Certifying the spin gap of the dication of dodecahexaene in the Hubbard model

The neutral parent is C₁₂H₁₄, with the SMILES C=CC=CC=CC=CC=CC=C. Its 12 carbons, numbered in that order, have one π orbital each, and the 11 bonds are 1–2–…–12. The Hamiltonian is H = −t Σ hᵢⱼ + U Σ nᵢ↑nᵢ↓, where hᵢⱼ = Σσ (c†ᵢσ cⱼσ + h.c.) hops along a bond. Here t = 1 and U = 3, so energies are in units of t.

For 10 π electrons in this finite lattice model, E(S) is the lowest energy with total spin S. Which spin lies lowest, and by how much?

Bounds are rounded outwards (lower ones down, upper ones up). Gaps and ratios come from the rounded numbers.

The Hückel levels are ±1.9419, ±1.7709, ±1.4970, ±1.1361, ±0.7092 and ±0.2411, so 10 free electrons close a shell below a gap of 0.4681. Atom by atom, the frontier orbitals are (0.37, 0.26, −0.18, −0.39, −0.09, 0.32, 0.32, −0.09, −0.39, −0.18, 0.26, 0.37) at −0.7092 and (0.39, 0.09, −0.37, −0.18, 0.32, 0.26, −0.26, −0.32, 0.18, 0.37, −0.09, −0.39) at −0.2411. The table has the first four of the six possible spins.

S | multiplets | free electrons | E(S) ≤ (Lanczos vector)
0 | 169,884 | −14.11 | −9.513
1 | 283,140 | −13.64 | −9.246
2 | 141,570 | −12.26 | −8.432
3 | 30,030 | −10.06 | −7.157

The trial states suggest Δ = E(1) − E(0) ≈ 0.267, but a positive lower bound on Δ needs a lower bound on E(1) above −9.513. We minimize ⟨H⟩ over moments for which ⟨A†B⟩ is a positive semidefinite matrix, and verify the dual solution in interval arithmetic. The sector enters as ⟨A†Z⟩ = 0 for Z = Σnᵢ − 10 and the total Sᶻ − S and S⁺, which annihilate a multiplet's top state. Moments are averaged over the symmetry (1↔12, 2↔11, 3↔10, 4↔9, 5↔8, 6↔7). Rung 0 draws A and B from 1, cᵢσ, nᵢ, nᵢ↑nᵢ↓, cᵢ↑cᵢ↓ and the spins Sᵢ, and each later rung adds a family, all together with adjoints, spin-rotated images and i ↔ j.

rung | added | moments | seconds | E(0) ≥ | E(1) ≥ | Δ ≥ | Δ ≤
0 | – | 258 and 468 | 0.6 | −14.111 | −13.643 | −4.130 | 4.865
1 | nᵢ↓cᵢ↑ on the 12 atoms | 360 and 672 | 0.9 | −10.521 | −10.254 | −0.741 | 1.275
2 | Sᶻᵢcⱼ↑ + S⁻ᵢcⱼ↓ on the 11 bonds | 690 and 1347 | 4.2 | −9.939 | −9.683 | −0.170 | 0.693
3 | Sᶻᵢcₖ↑ + S⁻ᵢcₖ↓ on the 10 pairs i, k two bonds apart | 1152 and 2340 | 14 | −9.831 | −9.590 | −0.077 | 0.585
4 | c†ⱼ↓cᵢ↑cᵢ↓ on the 11 bonds | 1815 and 3694 | 44 | −9.805 | −9.550 | −0.037 | 0.559

No rung proves Δ > 0: the last leaves 0.304 between the bounds on E(1), which is 1.1 times the expected gap. The differences of each rung's two lower bounds, 0.267, 0.256, 0.241 and 0.255 from rung 1 on, are only estimates. At rung 2, a rotation-invariant mixture with only ⟨S²⟩ ≥ 2 has 690 moments and gives E(1) ≥ −9.939, a loss of 0.256. Keeping Sᶻ = 1 but dropping the condition on S⁺ gives −9.683, with no loss at these digits.

Some uncertified moments at rung 4, beside the symmetry-averaged trial states', are:

moment | S = 0, optimum | S = 0, trial | S = 1, optimum | S = 1, trial
⟨Sᶻ₁⟩ | 0.000 | 0.000 | 0.190 | 0.211
⟨Sᶻ₂⟩ | 0.000 | 0.000 | 0.005 | −0.023
⟨Sᶻ₃⟩ | 0.000 | 0.000 | 0.086 | 0.100
⟨Sᶻ₄⟩ | 0.000 | 0.000 | 0.082 | 0.087
⟨Sᶻ₅⟩ | 0.000 | 0.000 | 0.058 | 0.036
⟨Sᶻ₆⟩ | 0.000 | 0.000 | 0.080 | 0.088
⟨h₁₂⟩ | 1.304 | 1.367 | 1.204 | 1.240
⟨h₂₃⟩ | 1.064 | 1.007 | 1.090 | 1.072
⟨h₃₄⟩ | 1.122 | 1.137 | 1.089 | 1.089
⟨h₄₅⟩ | 1.132 | 1.175 | 1.056 | 1.050
⟨h₅₆⟩ | 1.068 | 1.012 | 1.122 | 1.191
⟨h₆₇⟩ | 1.145 | 1.213 | 1.025 | 0.935
electrons per orbital at −1.1361 | 1.797 | 1.839 | 1.745 | 1.838
electrons per orbital at −0.7092 | 1.608 | 1.766 | 1.109 | 0.979
electrons per orbital at −0.2411 | 0.418 | 0.156 | 0.871 | 0.947
electrons per orbital at 0.2411 | 0.131 | 0.116 | 0.237 | 0.129

For other values of U the first rungs give these lower bounds on Δ.

U | E(0) ≤ | E(1) ≤ | difference | rung 1 | rung 2 | rung 3
1 | −12.205 | −11.829 | 0.376 | 0.161 | 0.279 | 0.308
2 | −10.691 | −10.378 | 0.313 | −0.302 | 0.043 | 0.111
4 | −8.606 | −8.377 | 0.229 | −1.107 | −0.342 | −0.233
8 | −6.588 | −6.448 | 0.140 | −1.943 | −0.705 | −0.549
16 | −5.232 | −5.157 | 0.075 | −2.468 | −0.929 | −0.715